Ground-state bootstrap of a Kerr oscillator with one-photon driving

A bosonic mode a has, with no cut-off on the number of quanta,
  H = a†²a² − a†a − 0.25(a† + a) − 0.25(a†³a + a†a³).
Bound its lowest eigenvalue E₀ on both sides.

Bounds, including derived ones, are rounded outwards (lower ones down, upper ones up). Widths and growth factors come from the printed numbers, and keep two significant digits.

Means are taken in a ground state, averaged over complex conjugation, so they are real. The equation of motion is
  [a, H] = −0.75a†²a + 2a†a² − 0.25a³ − a − 0.25
For y(m, n) = ⟨a†ᵐaⁿ⟩, stationarity is the recursion
  −0.25(m − 3n) y(m + 2, n) + 2(m − n) y(m + 1, n + 1) − 0.25(3m − n) y(m, n + 2) + 0.75n(n − 1) y(m + 1, n − 1) + (m − n)(m + n − 2) y(m, n) − 0.75m(m − 1) y(m − 1, n + 1) + 0.25n y(m, n − 1) − 0.25m y(m − 1, n) + 0.25n(n − 2)(n − 1) y(m, n − 2) − 0.25m(m − 2)(m − 1) y(m − 2, n) = 0
Some of its first cases, as ⟨[O, H]⟩ = 0, are
  O = a: −0.25⟨a³⟩ + 1.25⟨a†a²⟩ − ⟨a⟩ − 0.25 = 0
  O = a²: −0.5⟨a⁴⟩ + 4⟨a†a³⟩ − 1.5⟨a†²a²⟩ − 1.5⟨a†a⟩ − 0.5⟨a⟩ = 0
  O = a†a²: 0.25⟨a†a⁴⟩ + 0.75⟨a†²a³⟩ − 0.5⟨a†a²⟩ + 0.25⟨a²⟩ − 0.5⟨a†a⟩ = 0
  O = a³: −0.75⟨a⁵⟩ + 6⟨a†a⁴⟩ − 2.25⟨a†²a³⟩ + 3⟨a³⟩ − 4.5⟨a†a²⟩ − 0.75⟨a²⟩ − 1.5⟨a⟩ = 0
No operator lowers the ground energy, so ⟨O†[H, O]⟩ ≥ 0:
  O = a: ⟨a†a³⟩ − 2⟨a†²a²⟩ + ⟨a†a⟩ + 0.25⟨a⟩ ≥ 0
  O = a†: −⟨a†a³⟩ + 2⟨a†²a²⟩ − 1.5⟨a²⟩ + 3⟨a†a⟩ − 0.25⟨a⟩ − 1 ≥ 0
  O = a†a: ⟨a†a³⟩ + 0.25⟨a⟩ ≥ 0
  O = a²: 2⟨a†²a⁴⟩ − 4⟨a†³a³⟩ + 1.5⟨a†a³⟩ + 0.5⟨a†a²⟩ ≥ 0
  O = a†²: −2⟨a†²a⁴⟩ + 4⟨a†³a³⟩ − 11.5⟨a†a³⟩ + 24⟨a†²a²⟩ − 0.5⟨a†a²⟩ − 12⟨a²⟩ + 24⟨a†a⟩ − ⟨a⟩ ≥ 0

For a short certificate, H equals −1.42 + v†Gv, where the positive pivots of G's Gaussian elimination show that it is a sum of squares:
  v = (a², a†a, a†², a, a†, 1), G = [0.1498, −0.1349, 0, −0.1197, 0.02993, 0.1508; −0.1349, 0.8314, −0.1151, 0.29196, −0.2002, −1.05; 0, −0.1151, 0.0188, −0.02993, 0.02794, 0.1484; −0.1197, 0.29196, −0.02993, 0.14456, −0.069, −0.3585; 0.02993, −0.2002, 0.02794, −0.069, 0.04884, 0.25282; 0.1508, −1.05, 0.1484, −0.3585, 0.25282, 1.33356], pivots ≈ 0.15, 0.71, 1.4×10⁻⁴, 0.0011, 3.8×10⁻⁴, 0.0034
So E₀ ≥ −1.42.

By themselves, squares O†O with O above degree 2 add nothing, since their leading terms can't cancel. They count in the rows that impose both ⟨O†O⟩ ≥ 0 and ⟨O†[H, O]⟩ ≥ 0. The table has the least and greatest ⟨H⟩ that the constraints allow, for all O up to a degree, from exactly checked semidefinite duals. The width between them is relative to 0.350, the best upper bound's gain over the best coherent state, whose energy is about −1.028.

constraints | free moments | lower | upper | width | seconds
squares only | 8 | −1.415 | none | — | 0.01
both, degree 2 | 9 | −1.415 | −0.058 | 3.9 | 0.04
both, degree 3 | 12 | −1.3837 | −1.165 | 0.62 | 0.07
both, degree 4 | 15 | −1.378263687 | −1.37826321 | 1.4×10⁻⁶ | 0.1

A trial state with 70 oscillator states gives E₀ ≤ −1.378263686. With constraints left out at degree 4, and a looser tolerance that alone can cost up to 4×10⁻⁹, each bound's distance from the opposite end of the best interval, [−1.378263687, −1.378263686], grows by the factor in brackets:

restriction | lower | upper
O above degree 2 only annihilates | −1.389 (×1.1×10⁷) | −0.546 (×1.7×10⁶)
O above degree 2 has at most one creation operator | −1.37871 (×4.5×10⁵) | −0.846 (×1.1×10⁶)
⟨O†[H, O]⟩ ≥ 0 only to degree 3, stationarity kept | −1.378263688 (×2.0) | −1.3782617 (×4.2)
⟨O†O⟩ only to degree 3 | −1.3812 (×2.9×10⁶) | −1.334 (×93000)

With ⟨H⟩ at most the trial state's energy, the constraints bound other means, beside uncertified values.

mean of | certified at degree 4 | an optimum with squares only
a†a | [1.30913, 1.30914] | 1.40
a†²a² | [0.90120, 0.90121] | 1.05
a† + a | [1.75432, 1.75433] | 1.71
a†² + a² | [1.58874, 1.58875] | 1.53

The best coherent state, rounded to a = 1.1, gives E₀ ≤ −1.027. On the Fock states |0⟩, |1⟩, |2⟩, |3⟩, |4⟩,
  H = [0, −0.25, 0, 0, 0; −0.25, −1, −0.25√2, −0.25√6, 0; 0, −0.25√2, 0, −0.25√3, −√3; 0, −0.25√6, −0.25√3, 3, −0.5; 0, 0, −√3, −0.5, 8],
and the vector (0.19, 1, 0.45, 0.2, 0.09) gives E₀ ≤ −1.328. The ratio ⟨a†²a²⟩/⟨a†a⟩² is in [0.5258, 0.5259], so the number distribution is narrower than Poisson's.